Twelve spin-½ electrons on Haldane's sphere at 2l = 8 with gate-screened repulsion, total spin 0

N = 12 spin-½ electrons share the 9 orbitals of one Landau level on a sphere, a finite shell with l = 4. That is the value 2l = (3/4) N − 1 of the singlet ν = 4/3 state. With n_m the number of pairs of angular momentum 2l − m (spin triplets for odd m, singlets otherwise), and Haldane's pseudopotentials V_m as coefficients,
H = 0.7557 n₀ + 0.291 n₁ + 0.1868 n₂ + 0.1407 n₃ + 0.1154 n₄ + 0.1003 n₅ + 0.0911 n₆ + 0.0857 n₇ + 0.0832 n₈.
These are the rounded values for 1/r − 1/√(r² + 16) (in units of e²/εℓ) in the n = 0 Landau level, with r the chord in magnetic lengths ℓ and radius √4. There is no neutralizing background. Bound the lowest energy E with total spin S = 0.

Bounds are rounded outwards (lower ones down, upper ones up), and the certificate's constant down. Gaps come from the printed numbers, and the shares of the excess are rounded to sum to 100%.

The 9 numbers n_m ≥ 0 sum to 66, of which S(S + 1)/2 + 3N(N − 2)/8 = 45 are triplets. Spread evenly over the pair states they give 16.454, the mean energy of all 2,520 states with S = S_z = 0. The best S = 0 vector in 500 occupation states (40 ms) gives E ≤ 15.030. Gaps to the upper bound are given as shares of the 1.424 gained below that mean.

Minimizing ⟨H⟩ over mean n_m, under conditions that every state obeys, bounds E from below. The rank-k density multipole has the square G_k = 12 + 2 Σ R_k(m) n_m ≥ 0, where the 6j symbol in R_k(m) = 9(−1)^m{4 4 8−m; 4 4 k} makes it a polynomial in x = (8 − m)(9 − m)/40 − 1: R₁ = x, R₂ = (120 x² + 3 x − 40)/77. The spin density gives G′_k = 36 + 2 (Σ_triplet − 3 Σ_singlet) R_k n_m ≥ 0. The six holes form h_m = n_m − (1/3) w_m ≥ 0 pairs in a channel of w_m states, so n₀ ≥ 17/3, n₁ ≥ 15, n₂ ≥ 13/3 and so on.
With G₁ alone, the minimum 11.225 has n₁ = 84/13, n₂ = 21 and n₃ = 501/13, where R₁ ≈ 0.400, 0.050, −0.250 and G₁ = 0.
With G₁ and G₂ alone, the minimum 12.899 has n₁ = 70/3, n₂ = 21, n₃ = 6 and n₇ = 47/3, where R₂ ≈ −0.255, −0.514, −0.432, 0.850 and G₁ = G₂ = 0.
With G₁, …, G₃ alone, the minimum 13.639 has n₀ ≈ 0.839, n₁ = 360/11, n₄ ≈ 17.04, n₅ = 135/11 and n₆ = 240/77, where R₃ ≈ 0.255, −0.509, 0.474, 0.248, −0.217 and G₁ = G₂ = G₃ = 0.
With G₁, …, G₄ alone, the minimum 14.321 has n₀ ≈ 3.28, n₁ ≈ 25.80, n₃ ≈ 12.16, n₄ ≈ 17.02, n₇ = 500/71 and n₈ = 50/71, where R₄ ≈ 0.098, −0.392, 0.290, −0.233, 0.500, 1.000 and G₁ = G₂ = G₃ = G₄ = 0.
Each row gives the bound, and the multipole that its minimum violates most (relative to its constant term), both from unrounded n_m.
conditions | E ≥ | gap | worst multipole | time
G_k, k ≤ 1 | 11.225 | 267% | G₂ = −46 | <1 ms
G_k, k ≤ 2 | 12.899 | 150% | G₃ = −36 | <1 ms
G_k, k ≤ 3 | 13.639 | 98% | G₄ = −34 | <1 ms
G_k, k ≤ 4 | 14.321 | 50% | G₅ = −19 | <1 ms
G_k, k ≤ 5 | 14.412 | 43% | G₆ = −18 | <1 ms
G_k, k ≤ 6 | 14.435 | 42% | G′₂ = −20 | 1 ms
all G_k, G′_k | 14.436 | 42% | all ≥ 0 | 2 ms
+ holes | 14.944 | 6.0% | all ≥ 0 | 3 ms
Onsager's choice, subtracting the potential's own multipole expansion, gives 14.432 (gap 42%).

A rounded certificate for the full linear program subtracts
0.1056 G₁ + 0.0362 G₂ + 0.001 G′₅ + 0.3342 h₀ + 0.0141 h₄ + 0.0065 h₅ + 0.0158 h₆ + 0.0094 (triplets − 45)
from H, leaving the constant 0.69333 and pair energies ≥ 0.21584. So E ≥ 66·0.21584 + 0.69333 ≥ 14.938. The best trial state's excess of 0.092 over that sits, by unrounded values, in G₂ (42%), h₄ (20%), h₅ (18%), G′₅ (8%) and h₆ (6%), with the other 6% in smaller terms. The unrounded certificate, which isn't printed, proves the stronger 14.944.

For cubic O, O†O + OO† has no three-body part, so it constrains the n_m too. Its positivity for O = a†a†a† (T1: 18 blocks up to 3×3, 20 ms) leaves the bound as it is. Adding O = a†a†a (T2: 24 blocks up to 9×9, 60 ms) gives 15.005 (gap 1.8%). In all, 15.005 ≤ E ≤ 15.030, with the lower bound from the run with T2, whose own certificate isn't printed.

The mean n_m at each optimum, and the structure factor from all the unrounded n_m (uncertified):
m | x | spread evenly | linear program | + T1, T2 | best trial
0 | 0.80 | 7.93 | 5.67 | 5.67 | 5.67
1 | 0.40 | 18.75 | 16.56 | 17.58 | 17.96
2 | 0.05 | 6.07 | 10.11 | 8.99 | 8.63
3 | −0.25 | 13.75 | 15.82 | 14.11 | 13.44
4 | −0.50 | 4.20 | 3.00 | 4.06 | 4.31
5 | −0.70 | 8.75 | 7.00 | 8.74 | 9.51
6 | −0.85 | 2.33 | 1.67 | 1.86 | 1.99
7 | −0.95 | 3.75 | 5.62 | 4.57 | 4.09
8 | −1.00 | 0.47 | 0.56 | 0.42 | 0.40
G_k/12 for k = 1, …, 8, linear program: 0, 0, 0.13, 1.23, 0.47, 0.37, 0.54, 0.17.
+ T1, T2: 0.00, 0.06, 0.28, 0.72, 0.57, 0.51, 0.46, 0.25.
Best trial: 0.00, 0.09, 0.32, 0.53, 0.63, 0.57, 0.41, 0.30.

The same conditions, spin by spin:
S | E ≥ | E ≤
0 | 15.005 | 15.030
1 | 15.009 | 15.072
2 | 15.023 | 15.112
3 | 15.067 | 15.140
The ground state must have S = 0, 1 or 2. A Zeeman term −B S_z forces S = 3 when B > 0.117, and can't when 0 ≤ B < 0.012.